A one-dimensional mixture of two Bose gases and one Fermi gas with contact repulsion

Spinless particles fill an infinite line, with ħ = 1, total density 1 and pair potentials λc δ(x − x′). We bound the ground-state energy per particle, E, at λ = 0.05, 0.2, 1 and 10.

Species | Density | Mass | c with A | c with B | c with C
A (boson) | 0.6 | 1 | 2 | 1 | 1
B (boson) | 0.3 | 0.5 | 1 | 6 | 4
C (fermion) | 0.1 | 1.25 | 1 | 4 | –

Bounds on E and e(γ) are rounded outwards (lower ones down, upper ones up). Gaps come from the printed numbers.

A Lieb–Liniger gas of density n, inverse mass μ and coupling g has the energy density μn³e(γ)/2, with γ = g/(μn). Here e rises from γ at weak coupling to π²/3, and is enclosed from its integral equation, at the unrounded γ. The lowest state of any symmetry is bosonic, so this is a lower bound for any set of species that share μ and g. Split H into such pieces, where the μ's of those that hold a species add to at most its 1/mass, and the g's of those that hold a pair to at most its λc. The pieces' energies add to a lower bound. Like fermions never meet, so their coupling counts as ∞.

λ | Piece | n | μ | g | γ | e(γ) ≥ | Energy
0.05 | ABC | 1 | 0.36 | 0.05 | 0.139 | 0.11816 | 0.021269
0.05 | BC | 0.4 | 0.44 | 0.15 | 0.852 | 0.56462 | 0.007950
0.05 | A | 0.6 | 0.64 | 0.05 | 0.130 | 0.11136 | 0.007697
0.05 | B | 0.3 | 1.2 | 0.1 | 0.278 | 0.22061 | 0.003574
So E ≥ 0.04049.
0.2 | ABC | 1 | 0.42 | 0.2 | 0.476 | 0.3512 | 0.07375
0.2 | BC | 0.4 | 0.38 | 0.5 | 3.29 | 1.425 | 0.01733
0.2 | A | 0.6 | 0.58 | 0.2 | 0.575 | 0.4109 | 0.02574
0.2 | B | 0.3 | 1.2 | 0.5 | 1.39 | 0.8161 | 0.01322
So E ≥ 0.1300. Unused coupling: BC 0.1.
1 | ABC | 1 | 0.59 | 1 | 1.69 | 0.9391 | 0.2770
1 | BC | 0.4 | 0.21 | 1.3 | 15.5 | 2.589 | 0.0174
1 | A | 0.6 | 0.41 | 1 | 4.07 | 1.597 | 0.0707
1 | B | 0.3 | 1.2 | 3.7 | 10.3 | 2.330 | 0.0377
So E ≥ 0.402. Unused coupling: BC 1.7.
10 | ABC | 1 | 0.8 | 8.4 | 10.5 | 2.344 | 0.938
10 | AB | 0.9 | 0.2 | 1.59 | 8.83 | 2.220 | 0.162
10 | B | 0.3 | 1 | 50.01 | 167 | 3.212 | 0.043
So E ≥ 1.14. Unused coupling: AA 10.01, AB 0.01, AC 1.6, BC 31.6.

From above, a group of species shares one Lieb–Liniger wavefunction, with μ averaged over its particles and g over its pairs. Groups that overlap are independent, and add the mean field λc n n′ for each two of their species. Separate domains divide the line; n is then the density inside one, and its energy is weighted by its share.

λ | Group | Domain (share) | n | μ | g | γ | e(γ) ≤ | Energy
0.05 | A | 1 (1) | 0.6 | 1 | 0.1 | 0.167 | 0.1396 | 0.015077
0.05 | B | 1 (1) | 0.3 | 2 | 0.3 | 0.500 | 0.3660 | 0.009882
0.05 | C | 1 (1) | 0.1 | 0.8 | ∞ | ∞ | 3.290 | 0.001316
Mean field adds 0.018000, so E ≤ 0.04428.
0.2 | A | 1 (1) | 0.6 | 1 | 0.4 | 0.667 | 0.46407 | 0.05012
0.2 | B | 1 (1) | 0.3 | 2 | 1.2 | 2.00 | 1.0504 | 0.02836
0.2 | C | 1 (1) | 0.1 | 0.8 | ∞ | ∞ | 3.2899 | 0.00132
Mean field adds 0.07200, so E ≤ 0.1518.
1 | A | 1 (0.85) | 12/17 | 1 | 2 | 2.83 | 1.308 | 0.1955
1 | B | 1 (0.85) | 6/17 | 2 | 6 | 8.50 | 2.193 | 0.0820
1 | C | 2 (0.15) | 2/3 | 0.8 | ∞ | ∞ | 3.290 | 0.0585
Mean field adds 0.2118, so E ≤ 0.548.
10 | AB | 1 (0.9) | 1 | 4/3 | 20 | 15.0 | 2.572 | 1.543
10 | C | 2 (0.1) | 1 | 0.8 | ∞ | ∞ | 3.290 | 0.132
So E ≤ 1.68.

Method | λ = 0.05 | λ = 0.2 | λ = 1 | λ = 10
E ≥, pieces of one species (0.02 s per λ) | 0.02627 | 0.0797 | 0.218 | 0.40
E ≥, pieces of up to two species (0.06 s) | 0.03997 | 0.1267 | 0.383 | 0.95
E ≥, pieces of up to three species (0.06 s) | 0.04049 | 0.1300 | 0.402 | 1.14
E ≤, all independent | 0.04428 | 0.1518 | 0.579 | 4.01
E ≤, one group | 2.10552 | 2.1056 | 2.106 | 2.11
E ≤, all apart | 0.09244 | 0.2650 | 0.779 | 1.74
E ≤, best grouping | 0.04428 | 0.1518 | 0.548 | 1.68
best gap/upper bound | 8.6% | 14% | 27% | 32%